A trapped atom with Weyl spin–orbit coupling

A spin-½ particle in three continuum dimensions has H = ½p² + ½r² + 0.25σ·p, with Pauli matrices σ and ħ = m = 1. Enclose E, the third level of total angular momentum J = 5/2.

Bounds, including intermediate ones, are rounded outwards (lower ones down, upper ones up). Relative gaps and percentages come from the printed numbers.

The oscillator states (n, ℓ) in this sector have ℓ = 2 or 3, and energy 2n + ℓ + 3/2. The term in σ·p joins (n, 2) to (n, 3), with the squared element 0.0625(n + 7/2), and (n, 3) to (n + 1, 2), with 0.0625(n + 1). The sector is a chain with energies aᵢ and bonds bᵢ from i to i + 1:
i | n, ℓ | aᵢ | bᵢ²
0 | 0, 2 | 3.5 | 7/32
1 | 0, 3 | 4.5 | 0.0625
2 | 1, 2 | 5.5 | 9/32
3 | 1, 3 | 6.5 | 0.125
4 | 2, 2 | 7.5 | 0.34375
5 | 2, 3 | 8.5 | 0.1875
6 | 3, 2 | 9.5 | 0.40625
7 | 3, 3 | 10.5 | 0.25

Cutting the chain gives upper bounds. For lower bounds, Cauchy–Schwarz trades each bond b of the tail for shifts −w and −b²/w of its two sites. If the tail then stays above ε, there are at most as many levels below ε as negative pivots dᵢ = aᵢ − ε − bᵢ²/dᵢ₊₁.

Keep 3 sites, with w alternating between 0.26 and 0.066 from b₂ on. Site 3 becomes 6.5 − 0.066 − (9/32)/0.26 ≥ 5.35, and site 4 becomes 7.5 − 0.26 − 0.125/0.066 ≥ 5.34. Every two sites these rise by 1.8 and 1.1. At ε = 5.32:
  d₂ = 0.18 − 0.26 ≈ −0.0800
  d₁ = −0.82 + 0.0625/0.0800 ≈ −0.0388
  d₀ = −1.82 + (7/32)/0.0388 ≈ 3.8
With two negative pivots, E ≥ 5.32. The plain cut at ε = 5.57 has
  d₂ = −0.07
  d₁ = −1.07 + 0.0625/0.0700 ≈ −0.17714
  d₀ = −2.07 + (7/32)/0.17714 ≈ −0.84
With three negative pivots, E ≤ 5.57.

Keep 6 sites, with w alternating between 0.046 and 0.08 from b₅ on. Site 6 becomes 9.5 − 0.08 − 0.1875/0.046 ≥ 5.3439130, and site 7 becomes 10.5 − 0.046 − 0.40625/0.08 ≥ 5.3758750. Every two sites these rise by 0.64 and 1.2. At ε = 5.3332444:
  d₅ = 3.1667556 − 0.046 ≈ 3.12076
  d₄ = 2.1667556 − 0.34375/3.12076 ≈ 2.056606
  d₃ = 1.1667556 − 0.125/2.056606 ≈ 1.10597585
  d₂ = 0.1667556 − (9/32)/1.10597585 ≈ −0.087544709
  d₁ = −0.8332444 + 0.0625/0.087544709 ≈ −0.11932347
  d₀ = −1.8332444 + (7/32)/0.11932347 ≈ 0.0000077
With two negative pivots, E ≥ 5.3332444. The plain cut at ε = 5.3332524 has
  d₅ = 3.1667476
  d₄ = 2.1667476 − 0.34375/3.1667476 ≈ 2.058197743
  d₃ = 1.1667476 − 0.125/2.058197743 ≈ 1.1060148544
  d₂ = 0.1667476 − (9/32)/1.1060148544 ≈ −0.0875437406
  d₁ = −0.8332524 + 0.0625/0.0875437406 ≈ −0.119323573
  d₀ = −1.8332524 + (7/32)/0.119323573 ≈ −0.0000019
With three negative pivots, E ≤ 5.3332524.

In exact arithmetic, with gaps relative to the oscillator energy 1:
sites | first w | lower | upper | relative gap | seconds
3 | 0.26 | 5.32 | 5.57 | 0.25 | 0.04
4 | 0.063 | 5.332 | 5.344 | 0.012 | 0.03
5 | 0.12 | 5.33319 | 5.33377 | 5.8e-4 | 0.03
6 | 0.046 | 5.3332444 | 5.3332524 | 8.0e-6 | 0.03
8 | 0.041 | 5.3332444674 | 5.3332444687 | 1.3e-9 | 0.03

The eigenstate's weights on sites 0 to 5 are about 0.0058, 0.0897, 0.7312, 0.1681, 0.0050 and 1.8e-4 (uncertified). Second-order perturbation theory from site 2 gives 5.5 + 0.0625/1 − (9/32)/1 ≈ 5.2813, which is below the best lower bound by 5.2% of 1.

The lowest level at four values of J:
J | without σ·p | lower | upper
1/2 | 1.5 | 1.41138 | 1.41139
3/2 | 2.5 | 2.35929 | 2.35930
5/2 | 3.5 | 3.31125 | 3.31126
7/2 | 4.5 | 4.26643 | 4.26644
Of these, J = 1/2 is the lowest.